Symmetry sectors of the t–J model on two triangles that share a side

The bonds ⟨ij⟩ are 1–2, 1–3, 2–3, 2–4, 3–4. N electrons, at most one to a site, hop with amplitude −t and interact by Σ J(Sᵢ·Sⱼ − nᵢnⱼ/4). Enclose the lowest eigenvalue E₀, and find its symmetry, for
  (a) N = 2; t = 1; J = 4
  (b) N = 2; t = 2 on 2–3 and 3 elsewhere; J = 2 on 2–3 and 6 elsewhere

Bounds are rounded outwards (lower ones down, upper ones up).

(a) Label an empty site 0, and order the creation operators by site, ↑ before ↓. A symmetry relabels them, and reordering gives a sign. Take Sᶻ = 0, which every multiplet has. Split the 12 states by their signs under the site swap (1 4)(2 3), the site swap (1 4) and ↑ ↔ ↓. In a sector, the amplitudes of a few configurations fix the rest, and each row below gives Hψ at one of them.

Sector (+ + +), on ↑↓00: one level, −1.

Sector (+ + −), on ↑↓00, ↑00↓, 0↑↓0: [[−5, −1, −1], [−4, 0, 0], [−4, 0, −4]]. Its characteristic polynomial is x³ + 9x² + 12x − 16. At x = −6.94 − u, it is −(u³ + 11.82u² + 31.5708u + 0.0629…), which has no zero for u ≥ 0, and at x = −6.93 it has the other sign, about 0.25. So the lowest root lies between −6.94 and −6.93.

Sector (+ − +), on ↑↓00: one level, 1.

Sector (+ − −), on ↑↓00: one level, −3.

Sector (− + +), on ↑↓00, 0↑↓0: [[1, 1], [4, 0]]. Each diagonal entry, less the sizes of the rest of its row, gives the start of a Gershgorin disc: 0, −4. So no level is below −4.

Sector (− + −), on ↑↓00: one level, −3.

Sector (− − +), on ↑↓00, ↑00↓: [[−1, −1], [−4, 0]]. Gershgorin's discs start at −2, −4. So no level is below −4.

Sector (− − −), on ↑↓00: one level, −5.

So −6.94 ≤ E₀ ≤ −6.93, in sector (+ + −). Every level of the other sectors is at least 1.93 higher. Under ↑ ↔ ↓, total spin S has the sign (−1)^(N/2 − S), and only S = 0 and 1 occur. The spin is 0.

(b) Split the 12 states by their signs under the site swap (1 4)(2 3), the site swap (1 4) and ↑ ↔ ↓.

Sector (+ + +), on ↑↓00: one level, −2.

Sector (+ + −), on ↑↓00, ↑00↓, 0↑↓0: [[−8, −3, −3], [−12, 0, 0], [−12, 0, −2]]. Its polynomial is x³ + 10x² − 56x − 72. At x = −13.71 − u, it is −(u³ + 31.13u² + 233.6923u + 1.58…), and at x = −13.7 it is 0.747. So the lowest root lies between −13.71 and −13.7.

Sector (+ − +), on ↑↓00: one level, 2.

Sector (+ − −), on ↑↓00: one level, −4.

Sector (− + +), on ↑↓00, 0↑↓0: [[2, 3], [12, 0]]. Gershgorin's discs start at −1, −12. So no level is below −12.

Sector (− + −), on ↑↓00: one level, −4.

Sector (− − +), on ↑↓00, ↑00↓: [[−2, −3], [−12, 0]]. Gershgorin's discs start at −5, −12. So no level is below −12.

Sector (− − −), on ↑↓00: one level, −8.

So −13.71 ≤ E₀ ≤ −13.7, in sector (+ + −). Every level of the other sectors is at least 1.70 higher. The spin is 0.